An expectation value from energy bounds for a quadratic-plus-cubic potential in three dimensions

(a) A particle in three dimensions has H = −∇² + V with V = 4r³ + r²/4 (ħ²/2m = 1). E₀ is its lowest energy with angular momentum ℓ = 1. Enclose ⟨r⟩₀, the average in the eigenstate of energy E₀.
(b) As in (a), with V = 4r³ + r².
(c) As in (a), with V = 4r³ + 9r².

Bounds are rounded outwards (lower ones down, upper ones up). Gaps and percentages come from the rounded numbers as printed.

(a) Writing ψ = rYf(r), with Y a spherical harmonic, makes f a radial function in 5 dimensions, with ∇²f = f″ + 4f′/r and weight r⁴.

If H + λO ≥ e, then E₀ + λ⟨O⟩₀ ≥ e. With an upper bound on E₀, each sign of λ bounds ⟨O⟩₀ from one side. Here O = r. The state f = e^(−a²r²/2) has ⟨rⁿ⁺²⟩/⟨rⁿ⟩ = (n + 5)/(2a²) and ⟨r⟩ = 8/(3√π·a), and kinetic energy 5a²/2. So ⟨H⟩ = 5a²/2 + 32/(√π·a³) + 5/(8a²), which has a minimum near a = 1.62, and a = 8/5 gives E₀ ≤ 32/5 + 125/(16√π) + 125/512 < 11.052. That decimal is used below.

For real W(r), integrating ‖f′ + Wf‖² by parts gives H = A†A + U, with A = d/dr + W and U = V + div W − W², where div W = W′ + 4W/r (it is enough to treat f that vanish near r = 0). As A†A ≥ 0, H ≥ inf U, and a number lies under U if the difference can be written with no negative term.

With λ = 6, V becomes 4r³ + r²/4 + 6r. For W = 3r + 1/(160r),
  div W = 15 + 3/(160r²) and W² = 9r² + 3/80 + 1/(25600r²)
  U = 4r³ − 35r²/4 + 6r + 1197/80 + 479/(25600r²)
  r²(U − 17507/1080) = 4r⁵ − 35r⁴/4 + 6r³ − 539r²/432 + 479/25600 = (r − 11/12)²[(r − 1/4)²(4r + 1/12) + (1/2)(r − 1/6)²] + 1381/518400 ≥ 0
so H + 6O ≥ 17507/1080 > 16.210. Hence ⟨O⟩₀ ≥ (17507/1080 − 11.052)/6 > 0.859.

With λ = −6, V becomes 4r³ + r²/4 − 6r. For W = 10r/3 − 23/12 + 7/(12r),
  div W = 50/3 − 23/(3r) + 7/(4r²) and W² = 100r²/9 − 115r/9 + 121/16 − 161/(72r) + 49/(144r²)
  U = 4r³ − 391r²/36 + 61r/9 + 437/48 − 391/(72r) + 203/(144r²)
  r²(U − 79/16) = 4r⁵ − 391r⁴/36 + 61r³/9 + 25r²/6 − 391r/72 + 203/144 = (r − 7/6)²[(r − 7/12)²(4r + 26/9) + (1/4)(r − 4/9)² + 5/1512] + 11r²/3024 + 91r/3888 ≥ 0
so H − 6O ≥ 79/16 > 4.937. Hence ⟨O⟩₀ ≤ (79/16 − 11.052)/(−6) = 12229/12000 < 1.020.

So 0.859 ≤ ⟨r⟩₀ ≤ 1.020, a gap of 56% of the observable's standard deviation (0.289). Numerically (uncertified) ⟨r⟩₀ ≈ 0.9335. On the same scale the lower bound misses it by 26%, and the upper by 30%.

(b) The state f = e^(−a²r²/2) has ⟨rⁿ⁺²⟩/⟨rⁿ⟩ = (n + 5)/(2a²) and ⟨r⟩ = 8/(3√π·a), and kinetic energy 5a²/2. So ⟨H⟩ = 5a²/2 + 32/(√π·a³) + 5/(2a²), which has a minimum near a = 1.66, and a = 5/3 gives E₀ ≤ 125/18 + 864/(125√π) + 9/10 < 11.745. That decimal is used below.

With λ = 6, V becomes 4r³ + r² + 6r. For W = 101r/30 − 1/3 + 2/(15r),
  div W = 101/6 − 4/(3r) + 2/(5r²) and W² = 10201r²/900 − 101r/45 + 227/225 − 4/(45r) + 4/(225r²)
  U = 4r³ − 9301r²/900 + 371r/45 + 7121/450 − 56/(45r) + 86/(225r²)
  r²(U − 843/50) = 4r⁵ − 9301r⁴/900 + 371r³/45 − 233r²/225 − 56r/45 + 86/225 = (r − 1)²[4r(r − 1/2)² + (1499/900)(r − 641/1499)² + 4313/296802] + (36/275)(r − 25/36)² ≥ 0
so H + 6O ≥ 843/50 = 16.86. Hence ⟨O⟩₀ ≥ (843/50 − 11.745)/6 = 341/400 > 0.852.

With λ = −6, V becomes 4r³ + r² − 6r. For W = 7r/2 − 23/12 + 7/(12r),
  div W = 35/2 − 23/(3r) + 7/(4r²) and W² = 49r²/4 − 161r/12 + 1117/144 − 161/(72r) + 49/(144r²)
  U = 4r³ − 45r²/4 + 89r/12 + 1403/144 − 391/(72r) + 203/(144r²)
  r²(U − 16633/2880) = 4r⁵ − 45r⁴/4 + 89r³/12 + 3809r²/960 − 391r/72 + 203/144 = (r − 5/4)²[4r(r − 1/2)² + (11/4)(r − 71/132)² + 793/21120] + (221/1152)(r − 3/4)² ≥ 0
so H − 6O ≥ 16633/2880 > 5.775. Hence ⟨O⟩₀ ≤ (16633/2880 − 11.745)/(−6) = 85963/86400 < 0.995.

So 0.852 ≤ ⟨r⟩₀ ≤ 0.995, a gap of 50% of the observable's standard deviation (0.284). Numerically (uncertified) ⟨r⟩₀ ≈ 0.9133. On the same scale the lower bound misses it by 22%, and the upper by 29%.

(c) The state f = e^(−a²r²/2) has ⟨rⁿ⁺²⟩/⟨rⁿ⟩ = (n + 5)/(2a²) and ⟨r⟩ = 8/(3√π·a), and kinetic energy 5a²/2. So ⟨H⟩ = 5a²/2 + 32/(√π·a³) + 45/(2a²), which has a minimum near a = 1.95, and a = 31/16 gives E₀ ≤ 4805/512 + 131072/(29791√π) + 5760/961 < 17.861. That decimal is used below.

With λ = 4, V becomes 4r³ + 9r² + 4r. For W = 103r/25,
  div W = 103/5 and W² = 10609r²/625
  U = 4r³ − 4984r²/625 + 4r + 103/5
  U − 103/5 = 4r³ − 4984r²/625 + 4r = 4r(r − 1)² + 16r²/625 ≥ 0
so H + 4O ≥ 103/5 = 20.6. Hence ⟨O⟩₀ ≥ (103/5 − 17.861)/4 = 2739/4000 > 0.684.

With λ = −4, V becomes 4r³ + 9r² − 4r. For W = 25r/6 − 5/6 + 5/(24r),
  div W = 125/6 − 10/(3r) + 5/(8r²) and W² = 625r²/36 − 125r/18 + 175/72 − 25/(72r) + 25/(576r²)
  U = 4r³ − 301r²/36 + 53r/18 + 1325/72 − 215/(72r) + 335/(576r²)
  r²(U − 437/30) = 4r⁵ − 301r⁴/36 + 53r³/18 + 1381r²/360 − 215r/72 + 335/576 = (r − 1)²[4r(r − 1/2)² + (131/36)(r − 50/131)² + 7045/405576] + (81/860)(r − 65/108)² ≥ 0
so H − 4O ≥ 437/30 > 14.566. Hence ⟨O⟩₀ ≤ (437/30 − 17.861)/(−4) = 9883/12000 < 0.824.

So 0.684 ≤ ⟨r⟩₀ ≤ 0.824, a gap of 57% of the observable's standard deviation (0.245). Numerically (uncertified) ⟨r⟩₀ ≈ 0.7721. On the same scale the lower bound misses it by 36%, and the upper by 21%.